Free energy of the lattice gas with at most three particles to a bond on the square lattice with second neighbours

The infinite square lattice with second neighbours has a site at each integer (x,y). Sites that differ by (1,0) or (0,1) share a bond of type 1, and those that differ by (1,−1) or (1,1) share a bond of type 2. Each site holds n = 0 to 3 particles, and cᵢⱼ is 1 if nᵢ + nⱼ > 3 and otherwise 0. The Boltzmann weight has a factor (1 − cᵢⱼ) for each bond of type 1, 3^cᵢⱼ for each bond of type 2 and (2/3)^nᵢ for each site. Bound κ = lim Z^(1/N), where Z sums these weights on a rectangle of N sites with free boundaries. The free energy per site is −kT ln κ.

Bounds are rounded outwards (lower ones down, upper ones up), and the gaps between them come from the printed numbers.

Let λₙ and μₙ be the growth factors of Z per row on an open strip and on a cylinder, with rows of n sites. Building Z column by column instead uses a matrix S that is symmetric, because the weights are mirror symmetric. Rayleigh's principle for S, with half of a strip as trial vector, gives κ^(n−m) ≥ λₙ/λₘ for odd m < n, and tr Sⁿ gives κⁿ ≤ μₙ for even n (Calkin–Wilf).

Each growth factor is the top eigenvalue of a transfer matrix T. Rows equivalent under spatial symmetry form one class. Entry (i, j) sums the weights of all rows of class j that can follow one of class i. Rows that are forbidden, or that nothing can follow, are left out.

Strip of 1, on 0, 1, 2, 3: 27T = [27 18 12 8; 27 18 12 0; 27 18 0 0; 27 0 0 0] maps (44, 41, 34, 21) to (2502, 2334, 1926, 1188), so 1188/21 ≤ 27λ₁ ≤ 2334/41. Numerically, λ₁ ≈ 2.1053.
Strip of 2, on 00, 01, 02, 03, 11, 12: 27T = [27 36 24 16 12 16; 27 36 24 24 12 16; 27 36 36 24 12 24; 27 54 36 24 0 0; 27 36 24 0 12 16; 27 36 36 0 12 24] maps (37, 39, 45, 41, 32, 38) to (5131, 5459, 6303, 5709, 4475, 5319), so 5131/37 ≤ 27λ₂ ≤ 6303/45. Numerically, λ₂ ≈ 5.1725.
Cylinder of 2, joined both ways round, on 00, 01, 02, 03, 11, 12: 27T = [27 36 24 16 12 16; 27 36 24 72 12 16; 27 36 108 72 12 72; 27 162 108 72 0 0; 27 36 24 0 12 16; 27 36 108 0 12 72] maps (10, 17, 32, 33, 8, 23) to (2642, 4490, 8466, 8856, 2114, 6090), so 4490/17 ≤ 27μ₂ ≤ 8856/33. Numerically, μ₂ ≈ 9.8349.
Cylinder of 3, on 000, 001, 002, 003, 011, 012, 111, 112: 27T = [27 54 36 24 36 48 8 16; 27 54 36 48 36 48 8 16; 27 54 72 48 36 96 8 32; 27 108 72 48 108 144 0 0; 27 54 36 72 36 48 8 16; 27 54 72 72 36 96 8 32; 27 54 36 0 36 48 8 16; 27 54 72 0 36 96 8 32] maps (7, 8, 11, 15, 9, 12, 6, 9) to (2469, 2829, 3945, 5265, 3189, 4305, 2109, 3225), so 5265/15 ≤ 27μ₃ ≤ 4305/12. Numerically, μ₃ ≈ 13.169.

Each eigenvalue lies between a Rayleigh quotient and the largest ratio (Tv)ᵢ/vᵢ of a positive vector (Collatz–Wielandt), and what follows uses those enclosures unrounded, or the exact values. The table takes the best m, and gives the least gap so far in ln κ over the estimated entropy, Δ ≈ 0.58 per site. The time at n = 5 includes finding μ₅.
n | m | κ ≥ | κ ≤ | gap/Δ | time
2 | 1 | 2.4569 | 3.1361 | 42% | <0.01 s
3 | 1 | 2.5563 | – | 35% | <0.01 s
4 | 3 | 2.7562 | 2.9183 | 9.9% | <0.01 s
5 | 3 | 2.7856 | – | 8.0% | 0.01 s
6 | 5 | 2.8491 | 2.9005 | 3.1% | 0.06 s
7 | 5 | 2.8593 | – | 2.5% | 0.09 s
8 | 7 | 2.8815 | 2.8980 | 0.98% | 2 s
9 | 7 | 2.8850 | – | 0.78% | 2 s

Parity matters here: μ₃^(1/3) = 2.361 is below κ. The trial vector may also weight the states 0, 1, 2, 3 along each side of the strip: (1, 1, 50, 50) lifts √(λ₃/λ₁) from 2.5563 to 2.8087, and (1, 0, 30, 30) lifts √(λ₅/λ₃) from 2.7856 to 2.8881.

Altogether 2.8881 ≤ κ ≤ 2.8980, so 1.0605 ≤ ln κ ≤ 1.0641. With all weights raised to the powers 1 ∓ 0.2, μ₈ gives κ ≤ 2.6554 and κ ≤ 3.2169. As ln κ is convex in that power, chords to κ ≥ 2.8881 bound its slope, the mean log weight per site: 0.42 ≤ ⟨ln w⟩ ≤ 0.54. So the entropy has 0.52 ≤ ln κ − ⟨ln w⟩ ≤ 0.65.